The bottom of a frustrated band on an infinite decorated chain of three sites per cell

The operator cᵢ† puts a particle on site i. H is the sum of h over all shifts of the site numbers by multiples of 3. Enclose the lowest one-particle energy E₀ for
  (a) h = (c₁†c₂ + 2c₂†c₃ + c₂†c₅ − c₃†c₄ + 2c₃†c₅ + 2c₃†c₆ + h.c.) + c₁†c₁ + c₂†c₂ − c₃†c₃
  (b) h = (c₁†c₂ − 2c₂†c₃ − c₂†c₅ − 2c₃†c₄ + c₃†c₅ − 2c₃†c₆ + h.c.) + c₁†c₁ − c₃†c₃
  (c) h = (−c₁†c₂ − c₂†c₃ + c₂†c₅ − 2c₃†c₄ − 2c₃†c₅ − 2c₃†c₆ + h.c.) + 2c₁†c₁ − c₂†c₂ + c₃†c₃
  (d) h = (c₁†c₂ + c₂†c₃ + c₂†c₅ − 2c₃†c₄ + c₃†c₅ + c₃†c₆ + h.c.) − c₁†c₁ + c₂†c₂ + 2c₃†c₃

Bounds are rounded outwards (lower ones down, upper ones up). Percentages come from the rounded numbers as printed.

(a) For amplitudes that gain a phase z = exp(ik) per cell, H becomes
  [1, 1, −z⁻¹]
  [1, 1 + z + z⁻¹, 2 + 2z⁻¹]
  [−z, 2 + 2z, −1 + 2z + 2z⁻¹]
Making every hopping negative can only lower E₀, as replacing ψ by |ψ| shows. The least ratio Hψ/ψ of any positive ψ is then a lower bound (Barta). With all hoppings negative and z = 1, (2, 5, 8) goes to (−11, −39, −62), so E₀ ≥ −39/5 = −7.8.

With the true signs, and x = cos k in [−1, 1], the leading minors of H + 5.2 are
  6.2
  12.4x + 37.44 ≥ 25.04, least at x = −1
  49.6x² + 146.24x + 97.448 ≥ 0.808, least at x = −1
The last is never negative and the others are positive, so by Sylvester's criterion E₀ ≥ −5.2. But det(H + 5.1) = 48.8x² + 140.06x + 89.561 is −1.699 at x = −1, so a level lies below −5.1.

Hence −5.2 ≤ E₀ ≤ −5.1, a gap of 1.8% of the upper bound's depth below the spectrum's mean (at 1/3). Numerically (uncertified) E₀ ≈ −5.1687, so the upper bound has 69% of the slack.

(b) Now H(z) is
  [1, 1, −2z⁻¹]
  [1, −z − z⁻¹, −2 + z⁻¹]
  [−2z, −2 + z, −1 − 2z − 2z⁻¹]
With all hoppings negative and z = 1, (3, 5, 8) goes to (−18, −37, −61), so E₀ ≥ −61/8 ≥ −7.63.

With the true signs, the leading minors of H + 5.8 are
  6.8
  −13.6x + 38.44 ≥ 24.84, least at x = 1
  54.4x² − 175.84x + 123.312 ≥ 1.872, least at x = 1
So E₀ ≥ −5.8. But det(H + 5.7) = 53.6x² − 168.94x + 114.493 is −0.847 at x = 1, so a level lies below −5.7.

Hence −5.8 ≤ E₀ ≤ −5.7, a gap of 1.8% of the upper bound's depth below the spectrum's mean (at 0). Numerically E₀ ≈ −5.7321, so the lower bound has 68% of the slack.

(c) Now H(z) is
  [2, −1, −2z⁻¹]
  [−1, −1 + z + z⁻¹, −1 − 2z⁻¹]
  [−2z, −1 − 2z, 1 − 2z − 2z⁻¹]
With all hoppings negative and z = 1, (3, 8, 8) goes to (−18, −51, −54), so E₀ ≥ −27/4 = −6.75.

With the true signs, the leading minors of H + 5.3 are
  7.3
  14.6x + 30.39 ≥ 15.79, least at x = −1
  −58.4x² − 70.78x + 129.757 ≥ 0.577, least at x = 1
So E₀ ≥ −5.3. But det(H + 5.2) = −57.6x² − 68.48x + 120.488 is −5.592 at x = 1, so a level lies below −5.2.

Hence −5.3 ≤ E₀ ≤ −5.2, a gap of 1.7% of the upper bound's depth below the spectrum's mean (at 2/3). Numerically E₀ ≈ −5.2909, so the upper bound has 91% of the slack.

(d) Now H(z) is
  [−1, 1, −2z⁻¹]
  [1, 1 + z + z⁻¹, 1 + z⁻¹]
  [−2z, 1 + z, 2 + z + z⁻¹]
With all hoppings negative and z = 1, (1, 1, 1) goes to (−4, −4, −4), so E₀ ≥ −4.

With the true signs, the leading minors of H + 3 are
  2
  4x + 7 ≥ 3, least at x = −1
  8x² + 18x + 11 ≥ 1, least at x = −1
So E₀ ≥ −3. But det(H + 2.9) = 7.6x² + 15.64x + 8.009 is −0.031 at x = −1, so a level lies below −2.9.

Hence −3 ≤ E₀ ≤ −2.9, a gap of 2.8% of the upper bound's depth below the spectrum's mean (at 2/3). Numerically E₀ ≈ −2.9032, so the lower bound has 97% of the slack.